How much charge puts OB¹²⁺'s 2pπ level at −12.5?

An electron in ℝ³ has H = −½Δ − λ(8/r_A + 5/r_B) in atomic units, with A and B fixed 0.2 apart. 2pπ is the lowest level with axial angular momentum 1. We enclose the coupling λ at which its energy is −12.5.

Bounds are rounded outwards (lower ones down, upper ones up), and the denominator ⟨P·WP⟩ is rounded down. Gaps come from the printed bounds.

Put ξ = (r_A+r_B)/0.2, η = (r_B−r_A)/0.2 and ψ = (x+iy)e^(−0.5ξ)P(ξ,η), with AB along z. Times 2r_Ar_B, the equation becomes LP = λWP, with W = 2.6ξ + 0.6η ≥ 2 and
LP = −(ξ²−1)(P_ξξ − P_ξ) − 4ξ(P_ξ − 0.5P) − (1−η²)(P_ηη − 0.25P) + 4ηP_η.
L is symmetric for the weight [(ξ²−1)(1−η²)]e^(−ξ), under which ξ and η are independent, with ⟨ξ⟩ = 7/2, ⟨ξ²⟩ = 15, ⟨ξ³⟩ = 155/2, ⟨ξ⁴⟩ = 473, ⟨η²⟩ = 1/5, ⟨η⁴⟩ = 3/35, ⟨η⁶⟩ = 1/21 and ⟨η⁸⟩ = 1/33.

λ is the lowest eigenvalue of this problem, and Temple's bound needs a floor ρ under the second. The values of 1/λ are the eigenvalues of the attraction relative to −½Δ + 12.5. For one charge Z they are (1/5)Z times 1/2 (once), 1/3, 1/4, …, from hydrogen's levels at m = 1. By Weyl's inequality, the sum's second is at most A's second plus B's first. So 1/λ₂ ≤ (8/5)(1/3) + (1)(1/2), and ρ = 30/31 will do. Adding the two top ones already gives λ ≥ 10/13.

L acts as
L(1) = 0.25 + 2ξ − 0.25η²,
L(η) = 4.25η + 2ξη − 0.25η³,
L(ξ) = −1 − 3.75ξ + 3ξ² − 0.25ξη²,
L(η²) = −2 + 10.25η² + 2ξη² − 0.25η⁴,
so P = 100 + ξ + 12η + 3η² has LP = 18 + 196.25ξ + 51η + 3ξ² + 24ξη + 5.75η² + 5.75ξη² − 3η³ − 0.75η⁴ and WP = 260ξ + 60η + 2.6ξ² + 31.8ξη + 7.2η² + 7.8ξη² + 1.8η³.
Then ⟨P·LP⟩/⟨P·WP⟩ ≈ 79536.257/100711.18, the mean, is between 0.789746 and 0.789747, so λ ≤ 0.789747. The residual f = LP − 0.79WP is
18 − 9.15ξ + 3.6η + 0.946ξ² − 1.122ξη + 0.062η² − 0.412ξη² − 4.422η³ − 0.75η⁴.
Averaged over η, f² is about 322.94 − 332.16ξ + 119.45ξ² − 17.468ξ³ + 0.89492ξ⁴, and its exact coefficients give ⟨f²⟩ ≤ 21.8. The variance is at most ⟨f²/W⟩/⟨P·WP⟩, and W ≥ 2 puts that under 21.8/(2×100711.18) ≤ 0.000109. Temple's bound, mean − variance/(ρ − mean), is λ ≥ 0.789746 − 0.000109/(30/31 − 0.789747) ≥ 0.78913.

Goerisch's device recovers what W ≥ 2 wastes: for any polynomial w, ⟨f²/W⟩ ≤ 2⟨fw⟩ − ⟨Ww²⟩ + ⟨(f−Ww)²⟩/2. From 10.9 at w = 0, the best w of degrees (0,1) in ξ and η gives 10.00 (λ ≥ 0.789188), (1,2) gives 8.07 (λ ≥ 0.789295), (1,4) gives 7.99 (λ ≥ 0.789300), (2,6) gives 4.38 (λ ≥ 0.789501) and (4,8) gives 2.85 (λ ≥ 0.789587).

At w = 0, dropping any term but the 100 from 100 + ξ + 12η + 3η² leaves [0.776, 0.791] without 12η, [0.7874, 0.7900] without ξ and [0.7879, 0.7898] without 3η².

Lehmann's method maximizes Temple's bound over all P of given degrees in ξ and η, still with ρ = 30/31. The small w has the same degrees as P, and the large w, which the gap refers to, one more in ξ and two more in η. Each row raises whichever degree turns out to help more.
degrees | λ ≥ (small w) | λ ≥ (large w) | λ ≤ | gap/λ | time
(0,0) | 0.7743 | 0.7855 | 0.7913 | 0.73% | 2 ms
(0,1) | 0.7867 | 0.7886 | 0.7900 | 0.18% | 5 ms
(1,1) | 0.78814 | 0.78921 | 0.78979 | 0.073% | 10 ms
(1,2) | 0.78932 | 0.78951 | 0.78975 | 0.030% | 20 ms
(2,2) | 0.789596 | 0.789651 | 0.789723 | 0.0091% | 30 ms
(3,2) | 0.789672 | 0.789693 | 0.789720 | 0.0034% | 40 ms
(4,2) | 0.789697 | 0.789707 | 0.789719 | 0.0015% | 90 ms
(5,2) | 0.7897061 | 0.7897130 | 0.7897188 | 0.00073% | 90 ms

By scaling, charges 8 and 5 at the distance 0.2λ have the energy (−12.5)/λ². By the virial theorem, distance times energy falls as they part, so OB¹²⁺ at 0.2 has 2pπ below (−12.5)/0.789719 ≤ −15.82.